Contact forces on a line: energy bounds for AABBC with masses 4 : 1 : 1

Particles on a continuous line, at zero total momentum, have H = Σpᵢ²/2mᵢ − Σgᵢⱼ δ(xᵢ − xⱼ), with ħ = 1, masses m_A = 4, m_B = 1 and m_C = 1, and couplings g_AA = 3, g_AB = 4, g_AC = 2, g_BB = 0 and g_BC = 3. Like particles are bosons. Bound the bottom E of the spectrum of AABBC, and test its stability.

Bounds given as decimals are rounded outwards (lower ones down, upper ones up), and decimal values of ε down. Percentages come from the printed numbers.

Pairs. If the kinetic energy is shared out as Σaᵢⱼpᵢⱼ², with pᵢⱼ conjugate to xᵢ − xⱼ, each attractive pair contributes at least −g²/4a. With μ the reduced mass, the naive a = 1/(8μ) drops the pairs' overall motion, and Hall and Post's a = (mᵢ + mⱼ)/(2μΣm) does not. Their optimized version also mixes spectators' momenta into each pᵢⱼ (particles are numbered alphabetically). Percentages are gaps to the best upper bound, relative to its size.
The attractive pairs AA, AB, AC and BC get a = (1/16, 5/32, 5/32, 1/4) and E ≥ −36 + 4 × (−128/5) + 2 × (−32/5) + 2 × (−9) = −846/5 (130%), or a = (2/11, 25/88, 25/88, 2/11) and E ≥ −99/8 + 4 × (−352/25) + 2 × (−88/25) + 2 × (−99/8) ≥ −100.49 (36%). With p₁₂ = (p₁ − p₂)/2, p₁₃ = (p₁ − p₃)/2 + (51/194)p₂ + (31/97)p₄ + (45/194)p₅, p₁₅ = (p₁ − p₅)/2 + (83/258)p₂ + (77/258)(p₃ + p₄) and p₃₅ = (p₃ − p₅)/2 + (8/87)(p₁ + p₂) + (5/116)p₄, the shares can be a = (0.16539, 0.32296, 0.18825, 0.31571), rounded down, and E ≥ −88.03 (20%).

Orderings. Cut space into the orderings of the particles, and split each contact's g into shares y and y′ for the two orderings that meet there. In one ordering, give the particles numbers u that step up by y from left to right. Completing the squares |∂ᵢΨ + 2mᵢuᵢΨ|², with Σmu shifted to 0, absorbs those shares and leaves the energy ε = −2[Σmu² − (Σmu)²/Σm], so E ≥ min ε. One choice is y = g/2. Another is Barta's, 2mᵢuᵢ = −∂ᵢ ln ψ for ψ = exp(−Σκᵢⱼ|xᵢ − xⱼ|) with κ = μg, and then ε is ψ's local energy. Mirror images are counted together.
Here κ = 6 (AA), 16/5 (AB), 8/5 (AC), 0 (BB) and 3/2 (BC).
ordering | ε for y = g/2 | 2mu from ψ | its ε
AABBC | −639/11 | −14, −2, 49/10, 49/10, 31/5 | −68.23
AABCB | −1065/11 | −14, −2, 49/10, 16/5, 79/10 | −73.33
AACBB | −45 | −14, −2, 1/5, 79/10, 79/10 | −87.43
ABABC | −1541/11 | −14, −3/2, 22/5, 49/10, 31/5 | −59.27
ABACB | −1235/11 | −14, −3/2, 22/5, 16/5, 79/10 | −64.37
ABBAC | −884/11 | −14, −3/2, −3/2, 54/5, 31/5 | −1211/20
ABBCA | −927/11 | −14, −3/2, −3/2, 3, 14 | −223/4
ABCAB | −1269/11 | −14, −3/2, 0, 38/5, 79/10 | −1281/20
ABCBA | −205 | −14, −3/2, 0, 3/2, 14 | −205/4
ACABB | −500/11 | −14, −3, 6/5, 79/10, 79/10 | −91.59
ACBAB | −1303/11 | −14, −3, 3/2, 38/5, 79/10 | −1371/20
BAABC | −793/11 | −79/10, −38/5, 22/5, 49/10, 31/5 | −72.07
BAACB | −555/11 | −79/10, −38/5, 22/5, 16/5, 79/10 | −77.17
BABAC | −1252/11 | −79/10, −38/5, −3/2, 54/5, 31/5 | −1467/20
BACAB | −52 | −79/10, −38/5, 0, 38/5, 79/10 | −1537/20
BBAAC | −471/11 | −79/10, −79/10, −6/5, 54/5, 31/5 | −96.39
Halving is limited by ABCBA, where u = (0, 2, 7/2, 5, 7) and E ≥ −2[949/4 − (77/2)²/11] = −205 (178%). Barta's choice is limited by BBAAC, and gives E ≥ −96.39 (31%).

Best shares. Maximizing min ε, with y + y′ ≥ g at each contact, is a convex problem, whose solution is rounded here. The last column compares its multipliers with the orderings' probabilities in the best one-term trial state, each rounded so that they add up to 1.
ordering | y | ε | probability
AABBC | 1.5, 2.682, 0, 1.123 | −73.91 | 0.067 / 0.072
AABCB | 1.5, 2.478, −0.189, 1.877 | −73.91 | 0.061 / 0.060
AACBB | 1.5, 0.555, 3.189, 0 | −73.93 | 0.050 / 0.044
ABABC | 1.329, 1.318, 1.936, 0.904 | −73.92 | 0.064 / 0.072
ABACB | 1.151, 1.522, 1.128, 2.096 | −73.89 | 0.057 / 0.060
ABBAC | 1.525, 0, 2.064, 1.642 | −73.91 | 0.042 / 0.047
ABBCA | 1.493, 0, 2.243, 0.358 | −73.92 | 0.017 / 0.020
ABCAB | 1.208, 1.103, 0.872, 2.642 | −73.91 | 0.039 / 0.041
ABCBA | 1.358, 0.757, 0.757, 1.358 | −73.87 | 0.009 / 0.011
ACABB | 0.525, 1.445, 3.174, 0 | −73.91 | 0.047 / 0.041
ACBAB | 0.414, 1.897, 0.826, 2.507 | −73.92 | 0.038 / 0.039
BAABC | 2.671, 1.5, 2.21, 0.629 | −73.92 | 0.139 / 0.143
BAACB | 2.849, 1.5, 0.994, 2.371 | −73.93 | 0.117 / 0.118
BABAC | 2.475, 0.857, 1.79, 1.586 | −73.92 | 0.094 / 0.092
BACAB | 2.792, 1.006, 1.006, 2.792 | −73.90 | 0.041 / 0.041
BBAAC | 0, 3.143, 1.5, 1.475 | −73.91 | 0.118 / 0.099
So E ≥ −73.93, and with six decimals in y, E ≥ −73.91 (0.39%, 0.1 s).

Upper bounds. The state exp(−Σ c × gap between neighbours) is continuous if each rate c depends only on the two groups that the gap separates, and an ordering then has weight Π1/c, as does its mirror image.
Barta's ψ has c = 14 (A|ABBC), 79/10 (B|AABC), 31/5 (C|AABB), 16 (AA|BBC), 31/2 (AB|ABC), 17 (AC|ABB), 79/5 (BB|AAC) and 111/10 (BC|AAB), and the weighted mean of its unrounded ε gives E ≤ −73.10. Rates (15, 7.6, 6.3, 16, 16, 17, 15, 11) give −73.37, and a sum of six such terms gives −73.62 (9.6 s).

Result. The same method bounds the fragments, whose energies are the break-up thresholds. For the whole cluster, −73.91 ≤ E ≤ −73.62. The thresholds obey E(AABB) ≥ −50.74, E(AABC) ≥ −43.27, E(AAB) + E(BC) ≥ −31.72 and E(ABBC) ≥ −25.96, and the rest are no lower than the last, so AABBC is stable by at least 22.